Magnetization curves of an Ising model on the ABC-stacked triangular lattice, with J₁, J₂, J₃ and J₄

The infinite ABC-stacked triangular lattice consists of the integer points (x, y, z) with x − y ≡ z mod 3, with metric R² = x² + xy + y² + 4z². Each site has a spin σ = ±1, and H = Σ J σᵢσⱼ, counting each pair once, with couplings labelled by symmetry class.

class | R² | example | pairs per site
1 | 3 | (0,0,0) to (1,1,0) | 3
2 | 5 | (0,0,0) to (1,0,1) | 3
3 | 8 | (0,0,0) to (0,2,1) | 3
4 | 9 | (0,0,0) to (3,0,0) | 3

Bound the least energy per site E₀ at each magnetization M from 0 to 1, for (J₁, J₂, J₃, J₄) = (4, −3, 2, −2), (8, 6, 3, 2), (6, 1, 1, 1), (6, 2, 1, −3) and (5, 5, 3, −4).

With spatial averages M = ⟨σ⟩ and C = ⟨σᵢσⱼ⟩, the energy per site is E = 3J₁C₁ + 3J₂C₂ + 3J₃C₃ + 3J₄C₄. An inequality that holds in every state of a small cluster can be averaged over all the cluster's symmetry images. That makes it a linear constraint on these moments in any configuration, periodic or not. Below, a, b, c, … are the values on a cluster's sites, in order, and brackets give the classes of their pairs. Coexisting domains of two structures attain the chord between their points (M, E). Kanamori's method proves a chord to be E₀ by writing E minus the chord as a sum of nonnegative terms.

For (4, −3, 2, −2), E = 12C₁ − 9C₂ + 6C₃ − 6C₄. A search of periodic cells suggests these structures, with moments (M, C₁, C₂, C₃, C₄):
I: σ = −1 only where x + z ≡ 0 mod 2 (2-site cell); (0, −1/3, 1/3, −1, −1/3); E = −11
II: σ = −1 only where y ≡ 0 mod 3 (3-site cell); (1/3, −1/3, 1/9, 1/9, 1); E = −31/3
III: σ = +1 everywhere; (1, 1, 1, 1, 1); E = 3

On the triangle a (0,0,0), b (3,0,0), c (1,0,1) [ac in class 2; bc in 3; ab in 4], ⟨(b+c−a)²⟩ = 3 − 2C₂ + 2C₃ − 2C₄ ≥ 1, as the sum is odd, so L₁ = 1 − C₂ + C₃ − C₄ ≥ 0.
On the equilateral triangle a (2,−1,0), b (0,0,0), c (1,1,0) [all pairs in class 1], (a+b+c)² ≥ 1 gives L₂ = 1 + 3C₁ ≥ 0.
On the tetrahedron a (2,−1,0), b (0,0,0), c (1,1,0), d (1,0,1) [ab, ac, bc in 1; ad, bd, cd in 2], ⟨(a+b+c−d−1)²⟩ = 5 − 4M + 6C₁ − 6C₂ ≥ 1, so L₃ = 2 − 2M + 3C₁ − 3C₂ ≥ 0.
Chord I–II is exact, as E − (2M − 11) = 6L₁ + 3L₂ + L₃ ≥ 0.
On (0,0,0), (1,1,0) [in class 1], L₄ = ⟨(1−a)(1−b)⟩ = 1 − 2M + C₁ ≥ 0.
Chord II–III is exact, as E − (20M − 17) = 6L₁ + L₃ + 9L₄ ≥ 0.

So in a field, with energy E − hM, M = 0 for 0 < h < 2, M = 1/3 for 2 < h < 20 and M = 1 for h > 20. A linear program at fixed M also bounds E₀, starting from the range that the one-site moment leaves each term alone (Fréchet's inequalities). The table gives its bound at the M of I and II as larger clusters are admitted, and the worst gap there, relative to the 11 by which I beats a random arrangement with the same M, which has E = 0.

M | 0 | 1/3 | gap
each term alone (Fréchet) | −33 | −21 | 200%
plus L on ≤ 3 sites | −13 | −13 | 24%
plus L on ≤ 4 sites | −11 | −31/3 | 0

For (8, 6, 3, 2), E = 24C₁ + 18C₂ + 9C₃ + 6C₄. The candidates are:
I: M = 0, E = −13
IV: σ = −1 only where 4x + 2y − z ≡ 0 mod 9 (3-site cell); (1/3, 1/9, −1/3, 1/9, −1/3); E = −13/3
V: σ = −1 only at (0,0,0), with periods (1,0,1), (3,−2,−1), (1,2,−1) (4-site cell); (1/2, 0, 1/3, 0, 0); E = 6
VI: σ = −1 only where 7x + 2y − z ≡ 0 mod 18 (6-site cell); (2/3, 1/3, 1/3, 1/3, 1/3); E = 19
III: M = 1, E = 57

On the centred triangle a (0,0,0), b (3,0,0), c (1,1,0), d (0,3,0) [ac, bc, cd in 1; ab, ad, bd in 4], ⟨(a+b+c+d−1)²⟩ = 5 − 8M + 6C₁ + 6C₄ ≥ 1, so L₅ = 2 − 4M + 3C₁ + 3C₄ ≥ 0.
On the octahedron a (0,0,0), b (1,1,0), c (−1,2,0), d (1,0,1), e (−1,1,1), f (0,2,1) [ab, ac, bc, de, df, ef in 1; ad, ae, bd, bf, ce, cf in 2; af, be, cd in 3], ⟨(a+b+c+d+e+f−1)²⟩ = 7 − 12M + 12C₁ + 12C₂ + 6C₃ ≥ 1, so L₆ = 1 − 2M + 2C₁ + 2C₂ + C₃ ≥ 0.
Chord I–IV is exact, as E − (26M − 13) = 2L₅ + 9L₆ ≥ 0.
On the sites of L₆, ⟨(a+b+c+d+e+f−3)²⟩ = 15 − 36M + 12C₁ + 12C₂ + 6C₃ ≥ 1, so L₇ = 7 − 18M + 6C₁ + 6C₂ + 3C₃ ≥ 0.
Chord IV–V is exact, as E − (62M − 25) = 2L₅ + 3L₇ ≥ 0.
On (0,0,0), (3,0,0) [in class 4], L₈ = ⟨(1−a)(1−b)⟩ = 1 − 2M + C₄ ≥ 0.
Chord V–VI is exact, as E − (78M − 33) = 6L₄ + 3L₇ + 6L₈ ≥ 0.
On (0,0,0), (0,2,1) [in class 3], L₉ = ⟨(1−a)(1−b)⟩ = 1 − 2M + C₃ ≥ 0.
On (0,0,0), (1,0,1) [in class 2], L₁₀ = ⟨(1−a)(1−b)⟩ = 1 − 2M + C₂ ≥ 0.
Chord VI–III is exact, as E − (114M − 57) = 24L₄ + 6L₈ + 9L₉ + 18L₁₀ ≥ 0.
So M = 0 for 0 < h < 26, M = 1/3 for 26 < h < 62, M = 1/2 for 62 < h < 78, M = 2/3 for 78 < h < 114 and M = 1 for h > 114. At M = 0 the linear program's bound, with Fréchet's inequalities always kept, drops from −13 to −17 without L₅ and −25 without L₆. No other single L matters there.

For (6, 1, 1, 1), E = 18C₁ + 3C₂ + 3C₃ + 3C₄. The candidates are:
I: M = 0, E = −9
VII: σ = −1 only where 7x + 2y − z ≡ 0, 6 mod 18 (6-site cell); (1/3, −1/9, 1/9, −1/3, −1/9); E = −3
V: M = 1/2, E = 1
VI: M = 2/3, E = 9
III: M = 1, E = 27

On the rhombus a (2,−1,0), b (0,0,0), c (3,0,0), d (1,1,0) [ab, ac, ad, bd, cd in 1; bc in 4], ⟨(a+b+c+d−1)²⟩ = 5 − 8M + 10C₁ + 2C₄ ≥ 1, so L₁₁ = 2 − 4M + 5C₁ + C₄ ≥ 0.
Chord I–VII is exact, as E − (18M − 9) = (3/2)L₆ + (3/2)L₉ + 3L₁₁ ≥ 0.
Chord VII–V is exact, as E − (24M − 11) = (1/2)L₇ + (3/2)L₉ + 3L₁₁ ≥ 0.
Chord V–VI is exact, as E − (48M − 23) = 15L₄ + (1/2)L₇ + 3L₈ + (3/2)L₉ ≥ 0.
Chord VI–III is exact, as E − (54M − 27) = 18L₄ + 3L₈ + 3L₉ + 3L₁₀ ≥ 0.
So M = 0 for 0 < h < 18, M = 1/3 for 18 < h < 24, M = 1/2 for 24 < h < 48, M = 2/3 for 48 < h < 54 and M = 1 for h > 54. At M = 0 the linear program's bound drops from −9 to −11 without L₆. No other single L matters there.

For (6, 2, 1, −3), E = 18C₁ + 6C₂ + 3C₃ − 9C₄. The candidates are:
VIII: σ = −1 only where 2x + z ≡ 0, 1, 2 mod 6 (6-site cell); (0, −1/3, −1/9, −1/9, 1); E = −16
II: M = 1/3, E = −14
IX: σ = −1 only where 2x + z ≡ 0 mod 6 (6-site cell); (2/3, 1/3, 1/3, 1/3, 1); E = 0
III: M = 1, E = 18

Chord VIII–II is exact, as E − (6M − 16) = 4L₂ + 3L₆ + 9(1 − C₄) ≥ 0.
Chord II–IX is exact, as E − (42M − 28) = 12L₄ + L₇ + 9(1 − C₄) ≥ 0.
Chord IX–III is exact, as E − (54M − 36) = 3L₁ + 18L₄ + 9L₁₀ + 6(1 − C₄) ≥ 0.
So M = 0 for 0 < h < 6, M = 1/3 for 6 < h < 42, M = 2/3 for 42 < h < 54 and M = 1 for h > 54. At M = 0 the linear program's bound drops from −16 to −96/5 without L₂ and −20 without L₆. No other single L matters there.

For (5, 5, 3, −4), E = 15C₁ + 15C₂ + 9C₃ − 12C₄. The candidates are:
X: σ = −1 only where z ≡ 0 mod 2 (2-site cell); (0, 1, −1, −1, 1); E = −21
XI: σ = −1 only where 2x + z ≡ 0, 2 mod 6 (6-site cell); (1/3, 1/3, −1/3, −1/3, 1); E = −15
IX: M = 2/3, E = 1
III: M = 1, E = 27

Chord X–XI is exact, as E − (18M − 21) = (15/2)L₆ + (3/2)L₉ + 12(1 − C₄) ≥ 0.
Chord XI–IX is exact, as E − (48M − 31) = (5/2)L₇ + (3/2)L₉ + 12(1 − C₄) ≥ 0.
Chord IX–III is exact, as E − (78M − 51) = 15L₄ + 9L₉ + 15L₁₀ + 12(1 − C₄) ≥ 0.
So M = 0 for 0 < h < 18, M = 1/3 for 18 < h < 48, M = 2/3 for 48 < h < 78 and M = 1 for h > 78. At M = 0 the linear program's bound drops from −21 to −31 without L₆. No other single L matters there.

The searches whose results were kept took 0.03 s, with candidate clusters and inequalities already listed.